Relaxation rate of a kinetically constrained spin chain

In equilibrium the sites of an infinite chain independently hold 0 or 1, with probabilities 2/3 and 1/3. Site i is redrawn at rate 1 in the surroundings 0·01, 0·11, 1·01, 1·10, 1·11 and at rate 2 in the surroundings 1·00 (the dot is site i), and is frozen otherwise. Bound the generator's gap Δ.

All bounds are rounded outwards (lower ones down, upper ones up). The percentage width comes from the printed bounds.

Minus the generator is H = Σhᵢ, where hᵢ = g(1 − average over site i), and the rate g depends on the context, which is written with a dot for that site. A site with 11 on its right is always mobile, so that string can spread to free any site, and only constants are invariant.

On 2 free sites (in parentheses) between fixed ones, the nonzero blocks of H are
0(00,01)01 (and 1 more with this spectrum): [[1,−1], [−2,2]]/3, eigenvalues 0, 1
0(00,01,10,11)10 (and 1 more with this spectrum): [[1,0,−1,0], [0,1,0,−1], [−2,0,3,−1], [0,−2,−2,4]]/3, characteristic polynomial x(x − 1)(3x² − 6x + 1), eigenvalues 0, (3 − √6)/3, 1, (3 + √6)/3
0(00,01,10,11)11 (and 1 more with this spectrum): [[2,−1,−1,0], [−2,3,0,−1], [−2,0,3,−1], [0,−2,−2,4]]/3, eigenvalues 0, 1 (×2), 2
0(10,11)00: [[2,−2], [−4,4]]/3, eigenvalues 0, 2
1(00,01,10,11)00: [[2,0,−2,0], [0,1,0,−1], [−4,0,6,−2], [0,−2,−4,6]]/3, characteristic polynomial x(9x³ − 45x² + 56x − 12), eigenvalues 0, 0.270, 1.56, 3.17
1(00,01,10,11)01: [[3,−1,−2,0], [−2,3,0,−1], [−4,0,5,−1], [0,−2,−2,4]]/3, characteristic polynomial x(x − 1)(3x² − 12x + 11), eigenvalues 0, 1, (6 − √3)/3, (6 + √3)/3

On 3 free sites, the slowest blocks of H are
0(000,001,010,011,100,101,110,111)01: [[1,−1,0,0,0,0,0,0], [−2,3,0,0,0,−1,0,0], [0,0,1,−1,0,0,0,0], [0,0,−2,3,0,0,0,−1], [0,0,0,0,3,−1,−2,0], [0,−2,0,0,−2,5,0,−1], [0,0,0,0,−4,0,5,−1], [0,0,0,−2,0,−2,−2,6]]/3, characteristic polynomial x(x − 1)(3x² − 6x + 1)(27x⁴ − 162x³ + 306x² − 186x + 11), eigenvalues 0, 0.0661, (3 − √6)/3, 1, 1.09, …
0(000,001,010,011,100,101,110,111)10: [[1,0,−1,0,0,0,0,0], [0,2,0,−1,0,−1,0,0], [−2,0,3,−1,0,0,0,0], [0,−2,−2,5,0,0,0,−1], [0,0,0,0,1,0,−1,0], [0,−2,0,0,0,3,0,−1], [0,0,0,0,−2,0,3,−1], [0,0,0,−2,0,−2,−2,6]]/3, characteristic polynomial x(x − 1)²(3x² − 6x + 1)(9x³ − 36x² + 33x − 2), eigenvalues 0, 0.0652, (3 − √6)/3, 1 (×2), 1.29, …

Upper bounds. A test function Σₓe^(ikx)uₓ gives Δ ≤ f/S, its Dirichlet form over its variance, per site. Below, [w] is 1 where the string w occurs and 0 elsewhere. For u = [000000] at k = 0, f sums probability × rate × |change|² over one direction of each move that contributes: 00000(1→0)01 64/6561 × 2/3 × 4; 00000(1→0)11 32/6561 × 2/3 × 1; 10000(1→0)01 32/6561 × 2/3 × 1; 1(1→0)00000 32/2187 × 4/3 × 1. S is the Fourier sum of the covariances at all distances, and both come from unrounded values. The best few distinct bounds from each length of string, with k the best multiple of π/2 or π/3 for each u:
u | mean | covariance at distance 0, 1, … | k | S | f | Δ ≤
[0] | 2/3 | 2/9 | 0 | 2/9 | 38/243 | 19/27
[00] | 4/9 | 20/81, 8/81 | 0 | 4/9 | 56/243 | 14/27
[01] | 2/9 | 14/81, −4/81 | π | 22/81 | 10/81 | 5/11
[000] | 8/27 | 152/729, 80/729, 32/729 | 0 | 376/729 | 128/729 | 16/47
[001] | 4/27 | 92/729, −16/729, −16/729 | π | 92/729 | 56/729 | 14/23
[0000] | 16/81 | 1040/6561, 608/6561, 320/6561, 128/6561 | 0 | 3152/6561 | 256/2187 | 48/197
[00000] | 32/243 | 0.114, 0.0704, 0.0412, 0.0217, … | 0 | 7840/19683 | 512/6561 | 48/245
[000000] | 64/729 | 0.0801, 0.0508, 0.0313, 0.0183, … | 0 | 0.308 | 0.0520 | 0.169
Optimizing u on 2, 3, 7, 9 sites (2, 4, 64, 256 parameters, 0.3 s) gives Δ ≤ 0.449, 0.275, 0.0910, 0.0734 at k = π, 0, 0, 0.

Lower bounds. Let εₘ be the least nonzero level of m consecutive terms with the worst fixed boundary. Terms more than 2 apart commute, so their products are ≥ 0, and ‖h‖ ≤ 2. Squaring the block and adding its translates, as Knabe did, then gives Δ ≥ (mεₘ − 2² × 2)/(m − 2), which no length below makes positive. More flexibly, a semidefinite program makes Σᵢⱼhᵢhⱼ/(m − |i − j|) − γΣhᵢ/m + Y⊗1 − 1⊗Y ≥ 0 on the block, where Y acts on the excited states of m − 1 terms, within each class of strings that they connect. Over all translates Y cancels and only distant products are missing, so H² ≥ γH and Δ ≥ γ.
m | largest matrix | εₘ ≥ | that boundary | unknowns in Y | γ | seconds
3 | 8 | 0.0651 | 0…10 | 39 | fails (≈ −0.58) | 0.03
4 | 16 | 0.0543 | 0…01 | 217 | fails (≈ −0.21) | 0.04
5 | 32 | 0.0557 | 1…00 | 945 | fails (≈ −0.0089) | 0.4
6 | 64 | 0.0448 | 1…00 | 3937 | 0.0104 | 13
7 | 128 | 0.0372 | 1…00 | – | not run | 0.06
8 | 256 | 0.0320 | 1…00 | – | not run | 0.3

What mattered at m = 6. Each version of that inequality is limited by a worst block state (uncertified), whose products at distance 0, 1, … add up to about the best γ, in units of its energy. With Y = 0 it has 29, 8, 39, 13, 6, 5% of its energy on successive terms, whereas Y forces equal shares.
version | % of its energy in the leading contexts | products by distance | γ
Y = 0 | 0·11: 34, 0·01: 25, 1·00: 25, 1·10: 11, the rest: 5 | 1.250, −0.362, −1.333, 0.065, 0.040, 0.001 | none
no products beyond distance 2 | 0·01: 56, 0·11: 14, 1·10: 13, 1·00: 10, the rest: 7 | 1.095, −0.352, −0.971 | none
full | 1·00: 56, 1·10: 20, 0·01: 18, 0·11: 4, the rest: 2 | 1.5567, −1.4185, −0.1763, 0.0275, 0.0201, 0.0009 | 0.0104

So 0.0104 ≤ Δ ≤ 0.0734, a width of 86% of the upper bound.